Grand potential of free fermions on the fluorite net with two types of bond at T = 1

The infinite fluorite net has sites A, B and C in each cell (r₁,r₂,r₃). With a bare letter meaning cell 0, the bonds of type 1 are the translates of A–B, A–B(−1,0,0), B–C and B–C(−1,0,0); those of type 2 are the translates of A–B(0,−1,0), A–B(0,0,−1), B–C(0,−1,0) and B–C(0,0,−1). Spinless fermions hop with the one-particle matrix h, whose elements are −1 on type 1 and −2 on type 2, with site energies 2 measured from the chemical potential. With Boltzmann's constant 1, bound W = 1 − T ln 2 − Ω, where Ω is the grand potential per site.

Bounds are rounded outwards (lower ones down, upper ones up), and the gaps between them come from the printed numbers.

Over h's eigenvalues ε, Ω = ⟨ε⟩/2 − T⟨ln 2cosh(ε/2T)⟩. So W is the mean of g(x) = ln cosh((1/2)√x) over the spectrum of x = h². As a sum of T ln(1 + x/ν²) over Matsubara frequencies ν, g has derivatives of alternating sign. The absolute entries of h map the site weights (2, 3, 2) to (22, 30, 22), at most 11 times as much, so x ≤ 121.

Summing the squares in a row of hᵏ gives the diagonal of h²ᵏ.
At A and C, h²: 3×2² + 2×1² = 14; h⁴: 14² + 3×8² + 10×4² + 9×2² + 4×1² = 588; h⁶: 2×88² + 68² + 2×50² + 48² + 8×24² + 8×16² + 9×12² + 10×8² + 4×6² + 4×4² + 2×2² = 36224.
At B, h²: 5×2² + 4×1² = 24; h⁴: 24² + 6×8² + 12×4² + 2×2² = 1160; h⁶: 128² + 4×88² + 4×50² + 2×48² + 8×24² + 16×16² + 2×12² + 20×8² + 8×4² + 4×2² = 72384; h⁸: 1160² + 6×576² + 12×336² + 2×192² + 16×128² + 36×64² + 16×32² + 20×16² + 2×4² = 5195872.

For k = 0, 1, …, the moments mₖ = ⟨xᵏ⟩ begin 1, 52/3, 2336/3, 144832/3, 3464000, 814269952/3, 67721804288/3. The means of (121 − x)xᵏ begin 311/3, 3956/3, 137824/3, 7132672/3, 443162048/3, 30804859904/3.

A Gauss, Radau or Lobatto rule replaces the spectrum by a few weighted nodes with the same moments up to order K, fixing none, one or both ends of x's range as nodes. The others are the roots of a polynomial that is orthogonal under the weight which vanishes at those ends. The rule integrates a Hermite interpolant of g, whose remainder has one sign, so rules with a node at 0 give lower bounds and the others upper bounds.
K = 1: Lobatto gives (311/363) g(0) + (52/363) g(121), so W ≥ 0.688.
   Gauss gives g(52/3), so W ≤ 1.404.
K = 2: Radau gives (269/438) g(0) + (169/438) g(584/13), so W ≥ 1.026.
   Radau gives 0.9574 g(3956/311) + 0.04260 g(121) ≈ 1.0704 + 0.2048, so W ≤ 1.276.
K = 3: Lobatto gives 0.5439 g(0) + 0.4393 g(34.84) + 0.01677 g(121) ≈ 0 + 0.9932 + 0.0806, so W ≥ 1.073.
   Gauss, from the roots of 269x² − 19564x + 129648, gives 0.8282 g(7.375) + 0.1718 g(65.35) ≈ 0.604 + 0.575, so W ≤ 1.179.
K = 4: Radau, from the roots of 8103x² − 789283x + 12888296, gives 0.42806 g(0) + 0.47417 g(20.75) + 0.097769 g(76.66) ≈ 0 + 0.756 + 0.360, so W ≥ 1.116.
   Radau, from the roots of x² − 61.478x + 338.86, gives 0.781454 g(6.121) + 0.211664 g(55.36) + 0.00688221 g(121) ≈ 0.4882 + 0.6408 + 0.0331, so W ≤ 1.163.

Gaps are relative to the last row's midpoint, W ≈ 1.14, and some odd K are skipped.
K | W ≥ | W ≤ | gap/W
5 | 1.126 | 1.150 | 2.1%
6 | 1.1362 | 1.1461 | 0.87%
7 | 1.1385 | 1.1436 | 0.45%
8 | 1.1407 | 1.1430 | 0.20%
10 | 1.14166 | 1.14224 | 0.051%
12 | 1.14186 | 1.14202 | 0.014%
14 | 1.141907 | 1.141948 | 0.0036%
These rules and 14 exact moments took 0.4 s. The high-temperature series begins 13/6 − 73/18 + 2263/135 − 184025/2016 ≈ −76.41, with growing terms. Over a range of T, K = 8 gives:
T | W ≥ | W ≤
4 | 0.490645 | 0.490646
2 | 0.812049 | 0.812073
1 | 1.1407 | 1.1430
1/2 | 1.384 | 1.406
1/4 | 1.522 | 1.572

Now reverse the hopping's sign on the B–C(0,−1,0) and B–C(0,0,−1) bonds.
At A and C, h²: 3×2² + 2×1² = 14; h⁴: 14² + 3×8² + 6×4² + 9×2² + 4×1² = 524; h⁶: 2×80² + 68² + 48² + 2×34² + 4×24² + 2×16² + 9×12² + 4×8² + 4×6² + 4×4² + 2×2² = 26624.
At B, h²: 5×2² + 4×1² = 24; h⁴: 24² + 6×8² + 4×4² + 2×2² = 1032; h⁶: 128² + 4×80² + 2×48² + 4×34² + 4×16² + 2×12² + 8×8² + 8×4² + 4×2² = 53184.
The moments become 1, 52/3, 2080/3, 106432/3, 5927360/3, 343987712/3, …, first differing at m₂. With the same K for both models, it takes K = 5 to prove that this lowers Ω, by W ≥ 1.157 against the old bound, W ≤ 1.150.